Lowest level of a polyomino of 18 squares with repulsive, hard and free walls

· · · A · · ·
· · · B C D E
· · F G H I ·
· · J K L M N
O P Q R · · ·

In the union of these 18 unit squares, a particle has the energy ∫|∇ψ|² + ∮αψ², so that ∂ψ/∂n + αψ = 0 on the boundary. Here α = 0 (free, or Neumann) along the right of A, the top of CDE and the right of I; α = ∞ (hard, ψ = 0) along the bottom of LMN, the top of N and the bottom of E; and α = 5 on every other wall. Bound the lowest eigenvalue λ, in the continuum. Where is the coarse lower bound's slack?

Bounds are rounded outwards (lower ones down, upper ones up). Gaps come from the printed bounds.

Along a straight run of squares, the energy per unit probability is at least the lowest level of an interval with the same length and end coefficients.

direction | runs | length | α at the ends | level ≥
along x | A | 1 | 0, 5 | 1.726
along x | BCDE, OPQR | 4 | 5, 5 | 0.510
along x | FGHI | 4 | 0, 5 | 0.139
along x | JKLMN | 5 | 5, 5 | 0.338
along y | ABGKR | 5 | 5, 5 | 0.338
along y | CHL, DIM | 3 | 0, ∞ | 0.274
along y | E | 1 | 0, ∞ | 2.467
along y | FJQ | 3 | 5, 5 | 0.856
along y | N | 1 | ∞, ∞ | 9.869
along y | O, P | 1 | 5, 5 | 5.218

No square's two runs are cheaper than H's, so slicing gives λ ≥ 0.413.

From above, try a piecewise bilinear ψ with these corner values:

 ·  ·  ·  1  2  ·  ·  ·
 ·  ·  ·  3 15 20 11  1
 ·  ·  0  5 18 18  0  0
 ·  ·  2  9 13 10  0  0
 0  0  1  5  0  0  0  0
 0  0  0  1  0  ·  ·  ·

Summed over A to R, ∫|∇ψ|² = (712 + 976 + 64 + 1428 + 466 + 274 + 516 + 276 + 1336 + 228 + 516 + 816 + 400 + 0 + 0 + 4 + 84 + 94)/6 = 1365 and ∫ψ² = (1318 + 4270 + 11368 + 6096 + 532 + 712 + 4794 + 7968 + 2416 + 762 + 1878 + 1596 + 400 + 0 + 0 + 4 + 150 + 124)/36 = 1233. The integral of ψ² is 109/3 where α = 5. So λ ≤ 4640/3699 ≤ 1.255.

Hersch's method gives each shared edge its own number p, and adds p∫ψ² over that edge to the energy on one side and −p∫ψ² on the other, which changes nothing in total. Each square then separates into intervals with these Robin coefficients at their ends (α at walls), and λ is at least the lowest square's level. The table gives each interval's two coefficients and its ground state, with rounded constants and coordinates measured within the square, and adds up the exact levels, each rounded down.

square | x ends: ground state | y ends: ground state | level ≥
A | (5, 0): cos(1.31(1−x)) | (−1.1, 5): sinh(0.845(1−y) + 0.17) | 1.726 − 0.714 = 1.012
B | (5, −0.7): sin(0.570x + 0.11) | (−0.2, 1.1): sin(0.720(1−y) + 0.58) | 0.324 + 0.518 = 0.842
C | (0.7, 0.1): cos(0.825x − 0.70) | (0.1, 0): cos(0.311(1−y)) | 0.679 + 0.096 = 0.775
D | (−0.1, 1.4): sin(0.892(1−x) + 0.57) | (0, 0): 1 | 0.795
E | (−1.4, 5): sinh(1.28(1−x) + 0.26) | (∞, 0): sin(πy/2) | −1.630 + 2.467 = 0.837
F | (5, −1.2): sinh(1.00x + 0.20) | (0.2, 5): sin(1.43(1−y) + 0.28) | −1.005 + 2.047 = 1.042
G | (1.2, −0.4): sin(0.502x + 0.40) | (0.4, 0.2): cos(0.750y − 0.49) | 0.251 + 0.562 = 0.813
H | (0.4, 0): cos(0.593(1−x)) | (0.7, −0.1): cos(0.663y − 0.81) | 0.351 + 0.439 = 0.790
I | (0, 0): 1 | (1.2, 0): cos(0.918(1−y)) | 0.842
J | (5, −0.6): sin(0.745x + 0.15) | (0.6, −0.2): cos(0.497y − 0.88) | 0.554 + 0.246 = 0.800
K | (0.6, 0): cos(0.705(1−x)) | (1.4, −0.4): sin(0.573y + 0.39) | 0.497 + 0.328 = 0.825
L | (0, 0): 1 | (∞, −0.7): sin(0.921y) | 0.847
M | (0, 3): cos(1.19x) | (∞, −1.2): sinh(0.790y) | 1.421 − 0.625 = 0.796
N | (−3, 5): sinh(3.00(1−x) + 0.69) | (∞, ∞): sin(πy) | −8.978 + 9.869 = 0.891
O | (5, −2.1): sinh(2.07x + 0.44) | (5, 5): sin(2.28y + 0.43) | −4.296 + 5.218 = 0.922
P | (2.1, −2.1): exp(2.1x) | (5, 5): sin(2.28y + 0.43) | −4.410 + 5.218 = 0.808
Q | (2.1, −0.5): sin(0.596x + 0.28) | (5, −0.6): sin(0.745y + 0.15) | 0.355 + 0.554 = 0.909
R | (0.5, 5): sin(1.57(1−x) + 0.30) | (5, −1.4): sinh(1.28y + 0.26) | 2.476 − 1.630 = 0.846

Hence λ ≥ 0.775, set by C. Subdividing tightens this. Each row below uses the optimal p on its grid for the lower bound, and Rayleigh–Ritz with piecewise biquadratic functions for the upper one. Graded parts grow as 1:3:5:… from both ends.

parts per side | numbers p | functions | lower | upper | gap/upper | time
1 | 23 | 86 | 0.814 | 1.038 | 22% | 10 ms
2 equal | 118 | 318 | 0.862 | 1.011 | 15% | 20 ms
4 graded | 524 | 1214 | 0.915 | 0.982 | 6.8% | 60 ms
8 graded | 2200 | 4734 | 0.941 | 0.971 | 3.1% | 0.3 s
16 graded | 9008 | 18686 | 0.954 | 0.966 | 1.2% | 1.2 s

With undivided squares, the best p makes all 18 levels equal, and their Lagrange multipliers act as probabilities. On the best trial state the 18 inequalities have a total slack of 0.966 − 0.814 ≈ 0.15. The shares, uncertified, are:

square | multiplier | trial probability | slack
C | 22.2% | 24.2% | 4.0%
H | 15.4% | 17.1% | 1.3%
D | 18.8% | 16.9% | 21.8%
I | 15.3% | 11.1% | 38.2%
G | 7.4% | 8.6% | 4.1%
B | 5.7% | 7.2% | 4.1%
L | 3.6% | 3.8% | 1.6%
K | 3.3% | 3.5% | 5.3%
M | 2.3% | 1.8% | 4.4%
E | 2.5% | 1.7% | 9.3%
A | 0.9% | 1.5% | 1.1%
F | 0.9% | 1.1% | 1.7%
J | 1.0% | 1.0% | 0.2%
N | 0.1% | <0.1% | 2.3%
the other four together | 0.6% | 0.5% | 0.6%